Two-electron density-matrix bounds for BeBr at 2.4 Å, (7e, 7o)

The bond is stretched from 1.99 to 2.4 Å. H is the Coulomb Hamiltonian of 7 electrons in the 7 natural orbitals of a ²A₁ CASSCF/cc-pVDZ solution, with 16 inner orbitals (9 a₁, 1 a₂, 3 b₁, 3 b₂) kept full. This finite model is defined by its integrals in double precision, and its lower bounds say nothing about the continuum.

Orbitals (C2v labels; main atomic weights; outer means beyond the valence shells):
1 (b₁), 2 (b₂): Br 4pπ
3 (a₁): σ; Br 4p 76%, Be 2s 12%
4 (a₁): σ on Be; Be 2s 71%, Be 2p 22%
5 (a₁): partly outer σ
6 (b₁), 7 (b₂): outer Br dπ

The determinant Φ with occupations |2221000⟩ and unpaired spins up lies at −2587.0232 hartree. E is H's lowest doublet eigenvalue, in millihartree (mEh) from there, and −E will be called the correlation energy. How closely does each positivity condition bound E, and what does it forbid?

Energy bounds are rounded outwards (lower ones down, upper ones up). The gaps and percentages that follow come from the printed numbers, and are rounded down where marked ≥.

⟨H⟩ is linear in the one- and two-electron density matrices (the moments), so its minimum under conditions that every state obeys is a lower bound, here certified in interval arithmetic. The minimizing moments are called the optimum. With annihilators a, occupations n = a†a and their total N, ⟨B†B⟩ ≥ 0 for any linear combination B of monomials aa (D), a†a† (Q) or a†a (G). For aaa (T1) or a†aa (T2), the three-electron terms cancel in ⟨B†B + BB†⟩ ≥ 0. With S_z = S = 1/2, the sum rules are ⟨X(N↑ − 4)⟩ = ⟨X(N↓ − 3)⟩ = ⟨XS₊⟩ = 0 for X = 1 or a†a. They fix 6 ↑↑, 12 ↑↓ and 3 ↓↓ electron pairs, and 3, 12 and 6 hole pairs. The 503 distinct moments fill blocks of these sizes.
operators | A₁ | A₂ | B₁ | B₂
D, Q, ΔS_z = 0 | 17 | 8 | 12 | 12
D, Q, ΔS_z = ±1 | 5 | 4 | 6 | 6
G, ΔS_z = 0 | 34 | 16 | 24 | 24
G, ΔS_z = ±1 | 17 | 8 | 12 | 12
T1, ΔS_z = ±1/2 | 39 | 36 | 36 | 36
T1, ΔS_z = ±3/2 | 7 | 12 | 8 | 8
T2, ΔS_z = ±1/2 | 138 | 108 | 122 | 122
T2, ΔS_z = ±3/2 | 39 | 36 | 36 | 36

H couples Φ by V = 103 mEh to a function with occupations |2201200⟩ that lies Δ = 1175 above it, so those two alone reach about Δ/2 − √(V² + Δ²/4) = −9.0. Full CI (208 ²A₁ functions) gives a state Ψ with the leading weights |2221000⟩ 0.972, |2201200⟩ 0.0052, |1211110⟩ 0.0050, |2111101⟩ 0.0050, |1121011⟩ 0.0027, |0221020⟩ 0.0019 and occupations 1.987, 1.987, 1.970, 1.001, 0.024, 0.016, 0.016. Ψ proves E ≤ −45.2952 and is numerically exact, so a lower bound's gap to that is its own slack. Among cheaper upper bounds, CISD (47 functions) gives −44.14, CISDT (123 functions) gives −44.21 and CISDTQ (185 functions) gives −45.2873, with excitations counted by orbital occupations.

In the ladder, Pauli caps each spin orbital at one electron. An eigenvalue is the least value of a condition's mean square over B with coefficients of norm 1, and the last column has those below −10⁻⁵ of the next two conditions, at each optimum.
conditions | E ≥ | gap | gap over −E | seconds | eigenvalues
D | −1143 | 1097.7048 | 2423% | 0.2 | Q −2.5, G −8.9
D+Pauli | −851 | 805.7048 | 1779% | 0.2 | Q −1.0, G −3.4
DQ | −234.6 | 189.3048 | 418% | 0.3 | G −0.66, T1 −0.14
DG | −52.73 | 7.4348 | 16% | 0.5 | Q −0.015, T1 −0.015
DQG | −49.24 | 3.9448 | 8.7% | 0.6 | T1 −0.0048, T2 −0.0067
DQG+T1 | −46.175 | 0.8798 | 1.9% | 1.2 | T2 −0.00070
DQG+T2 | −45.3515 | 0.0563 | 0.12% | 5.8 | –
DQG+T1+T2 | −45.3515 | 0.0563 | 0.12% | 7.3 | –

D alone lets orbital 4 [σ on Be] hold 3.41 electrons, and Pauli closes 27% of the D gap.

The D+Pauli optimum violates Q, for example on orbital 4 [σ on Be]. For B = a†₄↑a†₄↓, B†B = (1−n₄↑)(1−n₄↓) = 1 − n₄↑ − n₄↓ + n₄↑n₄↓ has the mean 0.001 in Ψ, but −0.968 in that optimum. In all, Q closes 77% of the D+Pauli gap. Imposing this inequality alone gives E ≥ −674, or 29% of the gain from Q.

The DQ optimum violates G, for example on orbitals 1 [Br 4pπ] and 3 [σ]. Take B₁ = a†₃↓a₁↓ and B₂ = a†₁↑a₃↑.
rounded mean of | Ψ | DQ
B₁†B₁ = n₁↓(1−n₃↓) = n₁↓ − n₁↓n₃↓ | 0.014 | 0.000
B₂†B₂ = (1−n₁↑)n₃↑ = n₃↑ − n₁↑n₃↑ | 0.005 | −0.005
B₁†B₂ = a†₁↓a₃↓a†₁↑a₃↑ = a†₁↑a†₁↓a₃↓a₃↑ | 0.003 | 0.045
The last column's −0.005 for B₂ is already impossible, and the cross term makes it worse. For B = B₁ − B₂, ⟨B†B⟩ = 0.000 − 0.005 − 2×0.045 = −0.095, against 0.013 in Ψ. In all, G closes 98% of the DQ gap. Imposing this 2×2 block alone gives E ≥ −231.0, or 1.9% of the gain from G. All of G on these 2 orbitals gives E ≥ −225.4, or 5.0% of that gain.

The DG optimum violates Q, for example on orbitals 1, 2 [Br 4pπ]. For B = a†₁↑a†₂↑, B†B = (1−n₁↑)(1−n₂↑) = 1 − n₁↑ − n₂↑ + n₁↑n₂↑ has the mean 0.0005 in Ψ, but −0.0012 in that optimum. In all, Q closes 47% of the DG gap. Imposing this inequality alone gives E ≥ −52.65, or 2.3% of the gain from Q. All of Q on these 2 orbitals gives E ≥ −52.60, or 3.7% of that gain.

The DQG optimum violates T1, for example on orbitals 1 [Br 4pπ], 3 [σ], 5 [partly outer σ] and 6 [outer Br dπ]. Take B₁ = a₆↓a₅↓a₁↑ and B₂ = a₅↓a₅↑a₃↓ (braces are anticommutators).
rounded mean of | Ψ | DQG
{B₁†, B₁} = n₁↑n₅↓n₆↓ + (1−n₁↑)(1−n₅↓)(1−n₆↓) = 1 − n₁↑ − n₅↓ − n₆↓ + n₁↑n₅↓ + n₁↑n₆↓ + n₅↓n₆↓ | 0.0044 | 0.0044
{B₂†, B₂} = n₃↓n₅↑n₅↓ + (1−n₃↓)(1−n₅↑)(1−n₅↓) | 0.0047 | −0.0003
{B₁†, B₂} = −[n₅↓ + (1−n₅↓)]a†₁↑a†₆↓a₅↑a₃↓ = −a†₁↑a†₆↓a₅↑a₃↓ | −0.0023 | −0.0033
The last column's −0.0003 for B₂ is already impossible, and the cross term makes it worse. For B = B₁ + B₂, ⟨B†B + BB†⟩ = 0.0044 − 0.0003 − 2×0.0033 = −0.0025, against 0.0045 in Ψ. In all, T1 closes 78% of the DQG gap. Imposing this 2×2 block alone gives E ≥ −49.12, or 3.9% of the gain from T1. All of T1 on these 4 orbitals gives E ≥ −48.82, or 14% of that gain.

The DQG optimum violates T2, for example on orbitals 1 [Br 4pπ], 3 [σ], 5 [partly outer σ] and 6 [outer Br dπ]. Take B₁ = a†₆↑a₆↓a₃↓ and B₂ = a†₅↑a₆↓a₁↓.
rounded mean of | Ψ | DQG
{B₁†, B₁} = n₃↓(1−n₆↑)n₆↓ + (1−n₃↓)n₆↑(1−n₆↓) = n₆↑ − n₃↓n₆↑ + n₃↓n₆↓ − n₆↑n₆↓ | 0.0040 | 0.0028
{B₂†, B₂} = n₁↓(1−n₅↑)n₆↓ + (1−n₁↓)n₅↑(1−n₆↓) | 0.0022 | −0.0004
{B₁†, B₂} = −[n₆↓ + (1−n₆↓)]a†₃↓a†₅↑a₆↑a₁↓ = −a†₃↓a†₅↑a₆↑a₁↓ | 0.0021 | 0.0031
The last column's −0.0004 for B₂ is already impossible, and the cross term makes it worse. For B = B₁ − B₂, ⟨B†B + BB†⟩ = 0.0028 − 0.0004 − 2×0.0031 = −0.0038, against 0.0020 in Ψ. In all, T2 closes 99% of the DQG gap. Imposing this 2×2 block alone gives E ≥ −49.07, or 4.4% of the gain from T2. All of T2 on these 4 orbitals gives E ≥ −48.34, or 23% of that gain.

The DQG+T1 optimum violates T2, for example on orbitals 3 [σ], 4 [σ on Be] and 5 [partly outer σ]. Take B₁ = a†₃↑a₄↓a₃↓ and B₂ = a†₃↑a₅↓a₃↓.
rounded mean of | Ψ | DQG+T1
{B₁†, B₁} = (1−n₃↑)n₃↓n₄↓ + n₃↑(1−n₃↓)(1−n₄↓) = n₃↑ − n₃↑n₃↓ − n₃↑n₄↓ + n₃↓n₄↓ | 0.00551 | 0.00537
{B₂†, B₂} = (1−n₃↑)n₃↓n₅↓ + n₃↑(1−n₃↓)(1−n₅↓) | 0.00096 | 0.00044
{B₁†, B₂} = [(1−n₃↑)n₃↓ − n₃↑(1−n₃↓)]a†₄↓a₅↓ = −(n₃↑ − n₃↓)a†₄↓a₅↓ | −0.00192 | −0.00210
In the last column the cross term's size exceeds the Cauchy–Schwarz limit √(0.00537×0.00044) = 0.00154. For B = B₁ + 2B₂, ⟨B†B + BB†⟩ = 0.00537 + 4×0.00044 − 4×0.00210 = −0.00127, against 0.00167 in Ψ. In all, T2 closes 94% of the DQG+T1 gap. Imposing this 2×2 block alone gives E ≥ −46.161, or 1.7% of the gain from T2. All of T2 on these 3 orbitals gives E ≥ −46.082, or 11% of that gain.

The optima's moments, here and above, are uncertified. In this selection, n with no arrow counts both spins, and S is an orbital's spin.
rounded mean of | Ψ | DQG+T1+T2 | DQG+T1 | DQG | DQ
n₁, n₂ | 1.987 | 1.987 | 1.986 | 1.982 | 1.892
n₃ | 1.970 | 1.970 | 1.969 | 1.971 | 1.887
n₄ | 1.001 | 1.001 | 1.001 | 1.001 | 1.010
n₅ | 0.024 | 0.024 | 0.026 | 0.028 | 0.106
n₆, n₇ | 0.016 | 0.016 | 0.016 | 0.018 | 0.107
a†₅↑a†₅↓a₃↓a₃↑ | −0.073 | −0.072 | −0.074 | −0.064 | −0.234
a†₆↑a†₆↓a₁↓a₁↑ | −0.044 | −0.044 | −0.045 | −0.051 | −0.231
a†₆↑a†₆↓a₃↓a₃↑ | −0.040 | −0.040 | −0.041 | −0.050 | −0.130
S₃·S₅ | −0.007 | −0.007 | −0.008 | −0.007 | 0.000
S₁·S₆ | −0.006 | −0.006 | −0.006 | −0.006 | 0.002

So −45.3515 ≤ E ≤ −45.2952. CISD provably holds at least 44.14/49.24 ≥ 89.6% of the correlation energy by DQG, and 44.14/45.3515 ≥ 97.3% by DQG+T1+T2.